Bounds along a uniform stretch of Be₂⁶⁺

Two electrons move in the continuum around fixed nuclei: Be(1) and Be(2) are a distance R apart. In atomic units Ĥ = h₁ + h₂ + 1/r₁₂ + 16/R, with h = −∇²/2 − 4/r_Be(1) − 4/r_Be(2), and the last term of Ĥ is the Coulomb energy among the centres. The point group is D∞h, of whose rotations about the z axis only multiples of 45° are used to sort the states. Enclose the lowest singlet and triplet at R = 0.25, 0.4, 0.8, 1, 1.5 and 2.5, and the two-electron levels between those sizes.

Bounds are rounded outwards (lower ones down, upper ones up), with a²L rounded down and the tangents' coefficients up. Gaps come from the printed numbers.

Certified lower bounds on the lowest few levels of h are:

R | 1σg | 1σu | 2σg | 1πu
0.25 | −23.231 | −9.038 | −6.768 | −7.586
0.4 | −19.456 | −10.139 | −6.122 | −7.154
0.8 | −14.134 | −11.237 | −4.994 | −6.061
1 | −12.740 | −11.132 | −4.617 | −5.614
1.5 | −10.860 | −10.519 | −5.001 | −4.752
2.5 | −9.611 | −9.600 | −4.371 | −3.724

The electrons' repulsion is positive, so filling those levels gives a lower bound, called bare. Bazley's bound restores part of the repulsion, by the Cauchy–Schwarz inequality 1/r₁₂ ≥ (Q r₁₂ Q)⁻¹ on a set Q of orbital pairs. Correlated Gaussians give the upper bound. If that lies below Bazley's bound ρ on the next level of the same symmetry (or a later one, if several are treated together), their residual, weighted by the inverse kinetic energy, gives a third lower bound (Temple and Lehmann). The lowest singlet has no node and so is totally symmetric, while for other spins the lower bounds are taken over every symmetry and Gaussians are tried in the likeliest. The leading configurations' weights are uncertified. These first tables omit the Coulomb energy among the centres, and give in brackets the gap to the upper bound as a share of the trial function's mean electron repulsion W.

R | lowest singlet found | W | bare | Bazley | ρ | best enclosure
0.25 | ¹Σg⁺ (1σg)² over 99% | 3.330 | −46.462 | −43.208 (5.8%) | −28.61 | [−43.01321956, −43.01321281] (0.00020%)
0.4 | ¹Σg⁺ (1σg)² over 99% | 2.735 | −38.912 | −36.251 (6.6%) | −22.29 (above two levels) | [−36.0716528, −36.0716459] (0.00025%)
0.8 | ¹Σg⁺ (1σg)² 98% | 1.794 | −28.268 | −26.453 (6.1%) | −20.743 | [−26.3430618, −26.3430330] (0.0016%)
1 | ¹Σg⁺ (1σg)² 95%, (1σu)² 4% | 1.447 | −25.480 | −23.928 (5.2%) | −20.565 | [−23.8533671, −23.8533228] (0.0031%)
1.5 | ¹Σg⁺ (1σg)² 69%, (1σu)² 30% | 0.748 | −21.720 | −20.770 (1.8%) | −19.17 | [−20.7569074, −20.7568566] (0.0068%)
2.5 | ¹Σg⁺ (1σg)² 50%, (1σu)² 49% | 0.403 | −19.222 | −18.808 (0.90%) | −17.092 | [−18.8043978, −18.8043529] (0.011%)

R | lowest triplet found | W | bare | Bazley | ρ | best enclosure
0.25 | ³Σu⁺ 1σg 1σu 99% | 1.705 | −32.269 | −30.532 (1.4%) | −26.253 | [−30.5081702, −30.5081362] (0.0020%)
0.4 | ³Σu⁺ 1σg 1σu over 99% | 1.646 | −29.595 | −27.944 (1.9%) | −22.682 | [−27.9119966, −27.9119488] (0.0029%)
0.8 | ³Σu⁺ 1σg 1σu over 99% | 1.206 | −25.371 | −24.169 (1.9%) | −17.423 | [−24.1457609, −24.1457442] (0.0014%)
1 | ³Σu⁺ 1σg 1σu over 99% | 1.014 | −23.872 | −22.858 (1.7%) | −15.968 | [−22.8411515, −22.8411378] (0.0014%)
1.5 | ³Σu⁺ 1σg 1σu over 99% | 0.685 | −21.379 | −20.692 (0.98%) | −14.603 | [−20.68526258, −20.68525652] (0.00088%)
2.5 | ³Σu⁺ 1σg 1σu over 99% | 0.403 | −19.211 | −18.808 (0.93%) | −13.292 | [−18.8042820, −18.8042717] (0.0026%)

R | triplet − singlet with Bazley's bounds | with the best
0.25 | [12.48121281, 12.6998638] | [12.50504261, 12.50508336]
0.4 | [8.1276459, 8.3390512] | [8.1596493, 8.1597040]
0.8 | [2.1740330, 2.3072558] | [2.1972721, 2.1973176]
1 | [0.9953228, 1.0868622] | [1.0121713, 1.0122293]
1.5 | [0.0648566, 0.08474348] | [0.07159402, 0.07165088]
2.5 | [−0.0036471, 0.0037283] | [0.0000709, 0.0001261]

Scaling lengths by R turns R²Ĥ into a kinetic energy plus R times a fixed potential, so for the total energy R²E is concave. At each size a, adding the centres' unrounded energy gives totals L ≤ E ≤ U. Chords of a²L bound R²E from below, and the trial function, of kinetic energy T, gives the tangent a²T + a(U − T)R from above. U is raised by 0.0001, which covers the rounding of T for R ≥ a/2.

a | singlet [L, U] | T | a²L | tangent | halfway to the next size
0.25 | [20.9867, 20.9869] | 28.9043 | 1.3116 | 1.8066 − 1.9793R | E(0.325) ∈ [9.1, 10.9]
0.4 | [3.9283, 3.9285] | 21.0189 | 0.6285 | 3.3631 − 6.8361R | E(0.6) ∈ [−4.8, −2.1]
0.8 | [−6.3431, −6.3429] | 14.1893 | −4.0596 | 9.0812 − 16.4257R | E(0.9) ∈ [−7.36, −7.03]
1 | [−7.8534, −7.8532] | 13.8001 | −7.8534 | 13.8001 − 21.6533R | E(1.25) ∈ [−9.8, −8.4]
1.5 | [−10.0903, −10.0900] | 15.4370 | −22.7032 | 34.7333 − 38.2905R | E(2) ∈ [−12.6, −10.5]
2.5 | [−12.4044, −12.4042] | 15.9855 | −77.5275 | 99.9094 − 70.9742R | —

a | triplet [L, U] | T | a²L | tangent | halfway to the next size
0.25 | [33.4918, 33.4920] | 24.7210 | 2.0932 | 1.5451 + 2.1928R | E(0.325) ∈ [19.0, 21.4]
0.4 | [12.0880, 12.0882] | 22.6680 | 1.9340 | 3.6269 − 4.2319R | E(0.6) ∈ [−1.0, 2.7]
0.8 | [−4.1458, −4.1456] | 18.3150 | −2.6534 | 11.7216 − 17.9684R | E(0.9) ∈ [−5.87, −5.49]
1 | [−6.8412, −6.8410] | 17.0495 | −6.8412 | 17.0495 − 23.8905R | E(1.25) ∈ [−9.5, −8.2]
1.5 | [−10.0186, −10.0184] | 16.0350 | −22.5419 | 36.0788 − 39.0801R | E(2) ∈ [−12.6, −10.5]
2.5 | [−12.4043, −12.4041] | 15.9868 | −77.5269 | 99.9175 − 70.9772R | —